Order of two Bloch levels at k = (0, 1, 0) in a face-centred orthorhombic lattice with space group F222

A particle in the infinite continuum has H = −∇² + V, with

V = −4 C₁ + 5 C₂ − C₃
C₁ = cos x cos y cos z
C₂ = sin x sin y sin z
C₃ = cos 2y

The coordinates are the phases bᵢ·r of the conventional cell's reciprocal basis, so ∇² = ∂x² + 1.5∂y² + 2∂z², with energies in units of ħ²b₁²/2m. Reciprocal vectors G = (h, j, l) have integer entries that are all even or all odd, and |G|² = h² + 1.5j² + 2l².

At Bloch vector k = (0, 1, 0), sector A is even under (x, y, z) → (−x, y, −z), and odd under (−x, −y, z). Sector B is even under (−x, −y, z) and (−x, y, −z). Bound their lowest levels, E_A and E_B, and Δ = E_B − E_A.

Bounds are rounded outwards (lower ones down, upper ones up). Percentages, and bounds on Δ for this V, come from the printed numbers.

Term by term V ≥ −(4×1 + 5×1 + 1×1) = −10, and subdividing the cell proves V ≥ v = −5.01.

Sector A has symmetrized waves of kinetic energy 1.5, 3, 5.5, …, of which nine are needed.

function | kinetic energy t | mean square
f₁ = sin y | 1.5 | 1/2
f₂ = sin x sin z | 3 | 1/4
f₃ = cos 2x sin y | 5.5 | 1/4
f₄ = sin x cos 2y sin z | 9 | 1/8
f₅ = cos x sin 2y cos z | 9 | 1/8
f₆ = sin y cos 2z | 9.5 | 1/4
f₇ = sin 2x cos y sin 2z | 13.5 | 1/8
f₈ = cos 2x sin y cos 2z | 13.5 | 1/8
f₉ = sin 3y | 13.5 | 1/2

C₁f₁ = (1/2) f₅
C₂f₁ = (1/2) f₂ − (1/2) f₄
C₃f₁ = −(1/2) f₁ + (1/2) f₉
Vf₁ = 0.5 f₁ + 2.5 f₂ − 2.5 f₄ − 2 f₅ − 0.5 f₉
C₁f₂ = (1/4) f₇
C₂f₂ = (1/4) f₁ − (1/4) f₃ − (1/4) f₆ + (1/4) f₈
C₃f₂ = f₄
Vf₂ = 1.25 f₁ − 1.25 f₃ − f₄ − 1.25 f₆ − f₇ + 1.25 f₈

So f₁ has energy θ = 1.5 + 0.5 = 2, and squared couplings (after normalization) w₂ = 2.5²/2 = 3.125, w₄ = 2.5²/4 = 1.5625, w₅ = 2²/4 = 1 and w₉ = 0.5² = 0.25. Orthogonal to f₁ and f₂, H ≥ t + v ≥ 5.5 − 5.01 = 0.49. So E = −0.49 is a lower bound if the Schur complement of H − E on f₁ and f₂ is nonnegative. Each other function lowers that by at most the product of its couplings over t + v − E, which leaves 1/2 × [[a, b], [b, c]], with
a = 2.49 − 2.5625/4.48 − 0.25/8.98 ≥ 1.89
c = 1.745 − 0.78125/0.98 − 0.25/4.48 − 0.78125/4.98 − 0.640625/8.98 ≥ 0.663
|b| = |1.25 − 0.625/4.48| ≤ 1.111
As a > 0 and ac ≥ b², E_A ≥ −0.49. From above, f₁ + u f₂ has energy (2 + 2.5 u + 1.5 u²)/(1 + 0.5 u²), and u = −1.1 gives E_A ≤ 0.67.

Sector B starts at t = 1.5, 3, 5.5, …, of which nine are needed.

function | t | mean square
g₁ = cos y | 1.5 | 1/2
g₂ = cos x cos z | 3 | 1/4
g₃ = cos 2x cos y | 5.5 | 1/4
g₄ = cos x cos 2y cos z | 9 | 1/8
g₅ = sin x sin 2y sin z | 9 | 1/8
g₆ = cos y cos 2z | 9.5 | 1/4
g₇ = cos 2x cos y cos 2z | 13.5 | 1/8
g₈ = sin 2x sin y sin 2z | 13.5 | 1/8
g₉ = cos 3y | 13.5 | 1/2

C₁g₁ = (1/2) g₂ + (1/2) g₄
C₂g₁ = (1/2) g₅
C₃g₁ = (1/2) g₁ + (1/2) g₉
Vg₁ = −0.5 g₁ − 2 g₂ − 2 g₄ + 2.5 g₅ − 0.5 g₉
C₁g₂ = (1/4) g₁ + (1/4) g₃ + (1/4) g₆ + (1/4) g₇
C₂g₂ = (1/4) g₈
C₃g₂ = g₄
Vg₂ = −g₁ − g₃ − g₄ − g₆ − g₇ + 1.25 g₈

Here θ = 1.5 − 0.5 = 1, and w₂ = 2²/2 = 2, w₄ = 2²/4 = 1, w₅ = 2.5²/4 = 1.5625 and w₉ = 0.5² = 0.25. Keeping g₁ and g₂, with E = −0.65 below 5.5 − 5.01:
a = 1.65 − 2.5625/4.64 − 0.25/9.14 ≥ 1.07
c = 1.825 − 0.5/1.14 − 0.25/4.64 − 0.5/5.14 − 0.640625/9.14 ≥ 1.165
|b| = |−1 − 0.5/4.64| ≤ 1.108
As a > 0 and ac ≥ b², E_B ≥ −0.65. From above, g₁ + u g₂ has energy (1 − 2 u + 1.5 u²)/(1 + 0.5 u²), and u = 0.73 gives E_B ≤ 0.27.

So far −1.32 ≤ Δ ≤ 0.76, which leaves the order open. Now let P project on a sector's n functions of least kinetic energy, listed above or not. Ritz's upper bound ignores the rest. Schur's lower bound keeps the couplings to them, but lowers V to −5.01 among them. Aronszajn's lowers W = V + 5.01 ≥ 0 to WP(PWP)⁻¹PW, and also bounds the second level, which Temple's inequality needs.

sector | n | Ritz (upper) | Schur | Aronszajn | Temple | (upper − best lower)/splitting | time
A | 1 | 2.00 | −2.74 | −2.20 | no bound | 892% | 4 ms
A | 3 | 0.56 | 0.10 | 0.15 | −0.55 | 87% | 4 ms
A | 7 | 0.384 | 0.289 | 0.296 | 0.122 | 19% | 5 ms
A | 16 | 0.3256 | 0.3236 | 0.3237 | 0.3126 | 0.40% | 5 ms
A | 40 | 0.3240193 | 0.3240141 | 0.3240142 | 0.3239521 | 0.0011% | 8 ms
B | 1 | 1.00 | −2.64 | −2.20 | no bound | 679% | 5 ms
B | 3 | 0.23 | −0.48 | −0.37 | −1.37 | 127% | 5 ms
B | 7 | −0.096 | −0.173 | −0.167 | −0.341 | 15% | 5 ms
B | 16 | −0.1448 | −0.1476 | −0.1475 | −0.1643 | 0.57% | 7 ms
B | 40 | −0.147049 | −0.147069 | −0.147068 | −0.147295 | 0.0040% | 11 ms
B | 88 | −0.14706636 | −0.14706638 | −0.14706638 | −0.14706663 | 4.2×10⁻⁶% | 25 ms

Hence −0.47108568 ≤ Δ ≤ −0.47108056, and B is lower. Among all the levels at this k (uncertified), E_A is band 2 and E_B is band 1.

First-order perturbation theory gives Δ = −1. Second order gives 2 − 3.125/1.5 − 2.5625/7.5 − 0.25/12 ≈ −0.4458 for A, which is provably too low, by about 163% of |Δ|. For B it gives 1 − 2/1.5 − 2.5625/7.5 − 0.25/12 ≈ −0.6958, which is provably too low, by about 116% of |Δ|.

By Hellmann–Feynman, ⟨C⟩ is a level's slope in that term's amplitude. The means in the converged states are uncertified, and the last column is proved.

term | mean in f₁ | in state A | in g₁ | in state B | Δ without the term
C₁ | 0 | 0.03 | 0 | 0.41 | [0.404, 0.405]
C₂ | 0 | −0.45 | 0 | −0.04 | [−1.87, −1.86]
C₃ | −1/2 | −0.35 | 1/2 | 0.50 | [0.398, 0.399]

Removing C₁ or C₃ reverses the order.